Cutting an open chain of 10 sites into fragments: lower bounds in the Hubbard model

The 10 sites have one orbital each, and the nine bonds are 1–2–…–10. The Hamiltonian is H = −t Σ hᵢⱼ + U Σ nᵢ↑nᵢ↓, where hᵢⱼ = Σσ (c†ᵢσ cⱼσ + h.c.) hops along a bond. Here t = 1 and U = 8, so energies are in units of t.

We bound E₀, the lowest energy of this finite lattice model with 10 electrons, using interacting pieces of at most four sites.

Bounds are rounded outwards (lower ones down, upper ones up). Gaps and percentages come from the printed numbers.

From above, the best determinant found, which breaks spin symmetry with |n↑ − n↓| up to 0.97, gives −2.218 and a Lanczos vector of spin 0 over 63,504 determinants gives E₀ ≤ −3.074, with a hopping energy of −5.82. For a lower bound, put xᵢ = nᵢ − 1 and qᵢ = xᵢ²/2. Since Σxᵢ = 0, the on-site terms equal 8Σqᵢ. If H is cut into pieces, E₀ is at least the sum of their lowest eigenvalues, each taken over all electron numbers N and spins S (Anderson's bound).

Start with the stars (a site and its neighbours). A piece that lies inside a larger one is dropped. Each term is shared equally among those of the eight pieces that contain it. Like pieces share a row.

piece | how many | N, S | energy ≥
−h₁₂ − (1/2)h₂₃ + 8q₁ + 4q₂ + (8/3)q₃ | 2 | 3, 1/2 | −0.69941
−(1/2)(h₂₃ + h₃₄) + 4q₂ + (8/3)(q₃ + q₄) | 2 | 3, 1/2 | −0.45751
−(1/2)(h₃₄ + h₄₅) + (8/3)(q₃ + q₄ + q₅) | 4 | 3, 1/2 | −0.49876

So E₀ ≥ −2×0.69941 − 2×0.45751 − 4×0.49876 = −4.30888. The pieces' ground states disagree: ⟨h₂₃⟩ is 0.47 in {1, 2, 3} but 0.69 in {2, 3, 4} (the symmetry-averaged trial state has 0.48), and ⟨q₃⟩ is 0.016 in {1, 2, 3} but 0.062 in {2, 3, 4} (the trial state has 0.036). Moving a little of a term to the piece where it contributes the higher energy raises the sum.

The next table tunes the shares, then adds a free-electron piece that spans the whole graph (its minimum is −Σ|one-electron levels|), and then lets overlapping pieces trade terms Sᵢ·Sⱼ, xᵢxⱼ and longer hops that cancel in the sum.

pieces | how many | sites in each | equal | tuned | free piece | trades | gap/hopping energy | seconds
bonds | 9 | 2 | −7.011 | −6.908 | −6.897 | −6.897 | 66% | 0.2
stars | 8 | 3 | −4.309 | −3.566 | −3.566 | −3.522 | 7.7% | 0.4
connected sets of four | 7 | 4 | −4.196 | −3.303 | −3.303 | −3.287 | 3.7% | 1.0

For the connected sets of four, the three steps remove 80%, 0% and 1% of the equal shares' gap.

Here is a whole certificate on the connected sets of four, with the shares from the column “trades” rounded. One piece is left with no terms. Copies are images under the symmetry (1↔10, 2↔9, 3↔8, 4↔7, 5↔6). A piece's slack is its mean in the symmetry-averaged trial state less its bound.

piece | copies | N, S | energy ≥ | slack
−(h₁₂ + h₂₃) − 0.8h₃₄ + 8q₁ + 7.85q₂ + 7.05q₃ + 0.2q₄ − 0.45x₂x₃ − 1.2x₂x₄ − 2.85x₃x₄ + 0.1S₂·S₃ + 0.35S₂·S₄ − 0.2S₃·S₄ | 2 | 4, 0 | −0.886 | 0.016
−0.2h₃₄ − 0.3h₄₅ + 0.15q₂ + 0.85q₃ + 4.35q₄ − 0.1q₅ + 0.45x₂x₃ + 1.2x₂x₄ + 1.35x₃x₄ − 0.3x₃x₅ + 0.05x₄x₅ − 0.1S₂·S₃ − 0.35S₂·S₄ + 0.2(S₃·S₄ + S₄·S₅) + 0.1S₃·S₅ | 2 | 4, 0 | −0.401 | 0.051
−0.45h₄₅ − 0.3h₅₆ + 0.1q₃ + 3.3q₄ + 4.05q₅ + 0.15q₆ + 1.5x₃x₄ + 0.3x₃x₅ + 0.15(x₄x₅ + x₄x₆) − 0.2x₅x₆ − 0.1(S₃·S₅ + S₄·S₅) + 0.1S₄·S₆ + 0.05S₅·S₆ | 2 | 4, 0 | −0.261 | 0.033
−0.25(h₄₅ + h₆₇) − 0.4h₅₆ + 0.15(q₄ + q₇) + 3.9(q₅ + q₆) − 0.2(x₄x₅ + x₆x₇) − 0.15(x₄x₆ + x₅x₇) + 0.4x₅x₆ − 0.1(S₄·S₅ + S₄·S₆ + S₅·S₆ + S₅·S₇ + S₆·S₇) | 1 | 4, 0 | −0.210 | 0.032

So E₀ ≥ −2×0.886 − 2×0.401 − 2×0.261 − 0.210 = −3.306. The slacks of all copies add up to 0.232, which is this certificate's gap, and 44% of that lies in the piece on {2, 3, 4, 5} and its image. The best entry in the table of all the cuts gives −3.287 ≤ E₀ ≤ −3.074.